The shared triton in SCHCS⁺

In SCHCS⁺, let x be the part of the nuclei's displacement that changes sign when the triton moves from one C to the other, and y the accompanying part that does not, in mass-weighted units of 0.529 and 0.714 √u Å. In cm⁻¹, on the whole plane,

H = −60.2 ∂²/∂x² − 33 ∂²/∂y² + V(x) + 779(y − x²)², V = −1073.8x² + 462.4x⁴.

The surface was fitted to MP2/def2-TZVPP energies near the valley, for |x| ≤ 1.25 (rms error 20 cm⁻¹); the rounded numbers define H. With other modes frozen and an approximate barrier, its splittings can be far from the molecule's. Bound the lowest levels that are even and odd in x, E₀ and E₁, and δ = E₁ − E₀. All claims are about this model, not about experiment.

Bounds, including intermediate ones, derived ones and any figure marked "at least", are rounded outwards (lower ones down, upper ones up). Percentages and values of δ come from the printed numbers.

The valley y = x² has minima of −623.4 at x = ±1.078. At each x, the motion in y is an oscillator with ground energy √(33·779) ≥ 160.334. Replacing it by that number lowers H (Brattsev and Epstein's form of the Born–Oppenheimer bound). The remaining −60.2 d²/dx² + V has certified levels above −311.286 and −280.557, so E₀ and E₁ are at least −150.952 and −120.223.

The same oscillator state, f(x)exp(−a(y − x²)²/2) with a = √(779/33), gives Born and Huang's upper bounds. Its dependence on x adds 2·60.2·ax² ≤ 585x² to V, and the levels are at most 170.461 and 351.320. Holding the Gaussian at y = 0.62 instead turns V into 299.4476 − 2039.76x² + 1241.4x⁴, and gives 48.835 and 95.205.

For a convergent lower bound, set aside 0.2 of the spring as a fixed oscillator:

779(y − x²)² = 155.8(y − 0.62)² + 623.2S² − (155.8/0.8)(x² − 0.62)², S = y − 0.62 − (x² − 0.62)/0.8.

V plus the negative term is about −8468.366 + 2165.37x² + 267.65(x² − 5.6)². So H is two oscillators, with quanta 722.09 and 143.41, plus squares. Bazley and Fox's S² ≥ SPS, with P the projector on products of N states in x, of one parity, and L in y, and the like for the other square, leaves a finite matrix. The upper ends are Ritz values in (N + 1) × (L + 1) states. Past 8 × 6, each row is the tightest on E₀ of three sizes tried.

N × L | E₀ | E₁ | δ | time
3 × 2 | [−3520, 4] | [−2730, 41] | [−2734, 3561] | 20 ms
4 × 3 | [−1889, −6] | [−1174, 33] | [−1168, 1922] | 20 ms
6 × 4 | [−14.5, −9.4] | [23.2, 29.5] | [32, 44] | 30 ms
8 × 6 | [−10.51, −10.16] | [28.23, 28.67] | [38.39, 39.18] | 40 ms
8 × 11 | [−10.244, −10.225] | [28.581, 28.597] | [38.806, 38.841] | 60 ms
11 × 15 | [−10.22748, −10.22735] | [28.59458, 28.59470] | [38.82193, 38.82218] | 200 ms

This passes the adiabatic lower bound at 6 × 4. Relative to the zero-point energy 613, that bound is off by 23%, Born and Huang's by 29% and the fixed Gaussian's by 9.6%. For this model of SCHCS⁺ with a triton, the best bounds above give 38.82193 ≤ δ ≤ 38.82218. Differences of one-sided bounds are not bounds: the valley alone gives δ ≈ 30.729 (too low), Born and Huang's state gives δ ≈ 180.859 (too high) and the fixed Gaussian gives δ ≈ 46.37 (too high). E₀ lies below the saddle's energy plus the zero-point energy in y, by at least 170.

Gaps and ratios use the printed bounds unless stated. Intermediate decimals and uncertified values are each rounded from full precision.